Rydberg blockade on a 15-site patch of the kagome lattice, at detuning Δ = 3

15 atoms sit on a triangular grid of spacing 1 (dots are empty):
 1   2   3   4
   5   .   6
 7   8   9  10
   .  11   .
 .  12  13   .
  14   .  15
A radius of 1.3 blockades 21 pairs: 1–2, 1–5, 2–3, 2–5, 3–4, 3–6, 4–6, 5–7, 5–8, 6–9, 6–10, 7–8, 8–9, 8–11, 9–10, 9–11, 11–12, 11–13, 12–13, 12–14, 13–15. No such pair may be doubly excited. In units of half the Rabi frequency, H = −Σ σˣᵢ − Δk on the allowed configurations, where k counts excited atoms and Δ = 3. Bound the lowest energy E₀.

Bounds, including those on Hψ/ψ, ⟨k⟩ and the cliques' levels, are rounded outwards (lower ones down, upper ones up). Widths come from the printed bounds.

Keeping the blockade only inside the cliques {1,2,5}, {3,4,6}, {7}, {8,9,11}, {10}, {12,14}, {13,15} enlarges the space, which can only lower the energy. Each clique is then a superatom whose drive grows as √size, with lowest level −(3 + √(9 + 4×3))/2 > −3.792, −(3 + √(9 + 4×2))/2 > −3.562 and −(3 + √(9 + 4×1))/2 > −3.303, so E₀ ≥ −3×3.792 − 2×3.562 − 2×3.303 = −25.106.

Off-diagonal elements are ≤ 0, so E₀ ≥ min Hψ/ψ for any ψ > 0 (Barta). The N(k) configurations with k excitations leave at most F(k) atoms free to be excited. Take ψ = 1.64ᵏ. Then Hψ/ψ (last column) is lowest for an excited set that leaves the most free:
k | N | such a set | its free atoms | F | −k/1.64 − 3k − 1.64F ≥
0 | 1 | {} | {1…15} | 15 | −24.6
1 | 15 | {14} | {1…11,13,15} | 13 | −24.93
2 | 84 | {14,15} | {1…11} | 11 | −25.26
3 | 222 | {1,7,14} | {3,4,6,9,10,11,13,15} | 8 | −23.95
4 | 290 | {1,7,14,15} | {3,4,6,9,10,11} | 6 | −24.28
5 | 182 | {1,7,11,14,15} | {3,4,6,10} | 4 | −24.61
6 | 47 | {1,7,10,11,14,15} | {3,4} | 2 | −24.94
7 | 3 | {1,3,7,10,11,14,15} | {} | 0 | −25.27
So this ψ gives E₀ ≥ −25.27. From above, ψ = 5ᵏ weights the rows by N×25ᵏ, mostly k = 5 (5.6%), k = 6 (36.2%) and k = 7 (57.8%). The unrounded weights give ⟨k⟩ ≥ 6.514, so E₀ ≤ −(3 + 2/5)⟨k⟩ ≤ −22.14.

Now let ψ be any function of k. Barta gives E₀ ≥ −24.94 if every ratio r(k) = ψ(k+1)/ψ(k) has F(k)r(k) ≤ 24.94 − 3k − k/r(k−1). Rounding each down:
  r(0) = 24.94/15 → 1.662
  r(1) = (24.94 − 3 − 1/1.662)/13 → 1.641
  r(2) = (24.94 − 6 − 2/1.641)/11 → 1.611
  r(3) = (24.94 − 9 − 3/1.611)/8 → 1.759
  r(4) = (24.94 − 12 − 4/1.759)/6 → 1.777
  r(5) = (24.94 − 15 − 5/1.777)/4 → 1.781
  r(6) = (24.94 − 18 − 6/1.781)/2 → 1.785
and finally 24.94 − 21 − 7/1.785 ≈ 0.018 ≥ 0. This is a tridiagonal eigenproblem with squared off-diagonals (k+1)F(k) = 15, 26, 33, 32, 30, 24, 14. Rayleigh's upper bound replaces F(k) by its mean (k+1)N(k+1)/N(k), giving 15, 2²×84/15 ≈ 22.4, 3²×222/84 ≈ 23.8, 4²×290/222 ≈ 20.9, 5²×182/290 ≈ 15.7, 6²×47/182 ≈ 9.30, 7²×3/47 ≈ 3.13.

Or each excited atom brings its own factor:
atoms | neighbours | factor | true occupation ≈
14, 15 | 14: {12} | 2.87 | 0.91
1, 4 | 1: {2,5} | 1.78 | 0.65
7, 10 | 7: {5,8} | 2.86 | 0.91
2, 3 | 2: {1,3,5} | 1.78 | 0.22
12, 13 | 12: {11,13,14} | 0.49 | 0.001
5, 6 | 5: {1,2,7,8} | 0.26 | 0.001
8, 9 | 8: {5,7,9,11} | 0.49 | 0.001
11 | 11: {8,9,12,13} | 2.82 | 0.91
Of the 844 configurations, none is worse than the first of these three:
  {1,3,7,9,13,14} excited, none free: −18 − 2/1.78 − 1/2.86 − 2/0.49 − 1/2.87 ≥ −23.904
  {1,4,7,9,13,14} excited, none free: −18 − 2/1.78 − 1/2.86 − 2/0.49 − 1/2.87 ≥ −23.904
  {1,7,9,13,14} excited, {3,4} free: −15 − 1/1.78 − 1/2.86 − 2/0.49 − 1/2.87 − 2×1.78 ≥ −23.902
So E₀ ≥ −23.904, against −25.27 with one factor.

Barta's and Rayleigh's bounds, each optimized separately, with parameters counted after symmetry and widths relative to the 2.5094 that driving provably gains below −21:
  ψ(k), from the two tridiagonal eigenvalues (7 parameters): [−24.9323, −22.2427], 107%
  a factor per excited atom (8 parameters): [−23.8755, −23.4876], 15%
  × a function of k (14 parameters): [−23.7146, −23.4880], 9.0%
  × a factor per free atom (19 parameters, 0.2 s): [−23.5375, −23.5079], 1.2%
  × pair factors at distance 2 in the blockade graph (27 parameters, 0.3 s): [−23.5322, −23.5080], 0.96%
  eigenvector (all 844 configurations): [−23.5095, −23.5094]

Eigenvectors also give E₀ ≥ −21.943 at Δ = 2.75 and −25.0981 at 3.25. By concavity in Δ, the ground state's ⟨k⟩ lies between 4(23.5094 − 21.943) = 6.2656 and 4(25.0981 − 23.5094) = 6.3548. So a measurement finds one of the 3 maximum independent sets with probability ≥ ⟨k⟩ − 6 ≥ 0.2656 (numerically 0.49).